Bounds on the magnetization curve of the spin-1/2 Heisenberg antiferromagnet on a 3/8-depleted simple cubic lattice, J = (1, 1, 1)

Spins 1/2 sit on an infinite simple cubic lattice with 3/8 of its sites removed. Its 3D cell has five sites (A1, A2, B1, B2, C), and B2(−1,0,0) is B2 shifted by (−1,0,0) cells. Each cell's ten bonds form three symmetry classes:
class 1, J₁ = 1: A1–B2, A1–B2(−1,0,0), A2–B1, A2–B1(−1,0,0) (making chains)
class 2, J₂ = 1: B1–C, B1–C(−1,0,0), B2–C(0,1,0), B2–C(−1,1,0) (making one-dimensional strands)
class 3, J₃ = 1: A1–A2, A1–A2(0,0,−1) (making chains)
H = Σ J Sᵢ·Sⱼ − h Σ Sᶻᵢ counts each bond once, with ħ = 1. Bound the ground-state energy per site e at every h ≥ 0, and the field h* at which all spins become polarized.

Decimal bounds and ranges are rounded outwards (lower ends down, upper ends up). Gaps come from the rounded bounds.

Let c₁, c₂, c₃ be the mean of ⟨S·S⟩ over each class, and m that of ⟨Sᶻ⟩, which by site letter is m = (2/5)m(A) + (2/5)m(B) + (1/5)m(C). Then e = (4/5)c₁ + (4/5)c₂ + (2/5)c₃ − hm. A piece with total spin T has Tᶻ ≤ T, so any rising line under its levels, plotted against T, is an operator inequality in Tᶻ. Averaged over the piece's symmetry copies, it holds for these means in any state. S₁, S₂, … are a piece's spins as listed, and a sum of spins shares its letter with its quantum number.

The bond A1–B2 has levels −3/4, 1/4 at T = 0, 1, so c₁ ≥ max[−3/4, m(A) + m(B) − 3/4].
The bond B1–C likewise gives c₂ ≥ max[−3/4, m(B) + m(C) − 3/4].
The bond A1–A2 likewise gives c₃ ≥ max[−3/4, 2m(A) − 3/4].
(a) On the four-arm star {B1, A2, C, A2(1,0,0), C(−1,0,0)}, K = S₂+S₃+S₄+S₅ and T = S₁+K give S₁·K = (1/2)T(T+1) − (1/2)K(K+1) − 3/8. Its lowest level for each T is −1, −3/2, 1 at T = 1/2, 3/2, 5/2, and Tᶻ averages to 2m(A) + m(B) + 2m(C). So
  2c₁ + 2c₂ ≥ max[−3/2, 5m(A) + (5/2)m(B) + 5m(C) − 21/4].
(b) On the square {A1, C(−1,1,0), B2, B2(−1,0,0)} (opposite corners first), K = S₁+S₂, L = S₃+S₄ and T = K+L give K·L = (1/2)T(T+1) − (1/2)L(L+1) − (1/2)K(K+1). Its lowest level for each T is −2, −1, 1 at T = 0, 1, 2, and Tᶻ averages to m(A) + 2m(B) + m(C). So
  2c₁ + 2c₂ ≥ max[−2, m(A) + 2m(B) + m(C) − 2, 2m(A) + 4m(B) + 2m(C) − 3].

Minimizing e under these, with c₁ ≤ 1/4, c₂ ≤ 1/4, c₃ ≤ 1/4, |m(A)| ≤ 1/2, |m(B)| ≤ 1/2 and |m(C)| ≤ 1/2, gives a broken line:
h | optimal c₁, c₂, c₃ | optimal m(A), m(B), m(C) | e ≥
0 to 2 | 0, −3/4, −3/4 | 0, 1/2, −1/2 | −9/10 − (1/10)h
2 to 4 | −1/4, −1/4, −3/4 | 0, 1/2, 0 | −7/10 − (1/5)h
above 4 | 1/4, 1/4, 1/4 | 1/2, 1/2, 1/2 | 1/2 − (1/2)h
As e is concave in h, and its slope is at least −1/2, only the corners need proof, each by a positive combination of the inequalities:
  h = 0: e = (2/5)c₃ + (4/5)(c₁ + c₂) ≥ −3/10 − 3/5 = −9/10
  h = 2: e = (1/5)c₃ + (1/5)(c₃ − 2m(A)) + (2/5)(2c₁ + 2c₂ − m(A) − 2m(B) − m(C)) ≥ −3/20 − 3/20 − 4/5 = −11/10
  h = 4: e = (4/5)(c₁ − m(A) − m(B)) + (4/5)(c₂ − m(B) − m(C)) + (2/5)(c₃ − 2m(A)) ≥ −3/5 − 3/5 − 3/10 = −3/2

Trial states give upper bounds. In the cone state the spins have azimuth 0° at A1, 180° at A2, 0° at B1, 180° at B2, 180° at C, advancing by 0°, 180° and 0° per cell along the axes, and one polar angle θ. So e ≤ −(1/2) sin²θ + (1/2) cos²θ − (1/2)h cos θ, which is least at cos θ = (1/4)h, up to 1.
State 1 has all spins up: c₁ = 1/4, c₂ = 1/4, c₃ = 1/4 and m = 1/2, so e ≤ 1/2 − (1/2)h.

The pieces are added one at a time below. Gaps are relative to 0.500, the size of the trial energy at h = 0. The last column is what the inequalities allow once e is at most the trial energy, before that is rounded.
h | e ≥ from bonds | with (a) | with (b) | e ≤ | gap | m over its saturated value
0 | −1.500 | −0.900 | −0.900 | −0.500 (cone) | 80% | ≤ 0.50
1 | −1.500 | −1.050 | −1.000 | −0.562 (cone) | 88% | ≤ 0.63
2 | −1.500 | −1.200 | −1.100 | −0.750 (cone) | 70% | ≤ 0.75
3 | −1.500 | −1.350 | −1.300 | −1.062 (cone) | 48% | 0.10 to 0.88

Above h = 4 the lower bound equals the polarized state's energy, so h* ≤ 4. The cone is lower than that state up to h = 4. So h* = 4 exactly.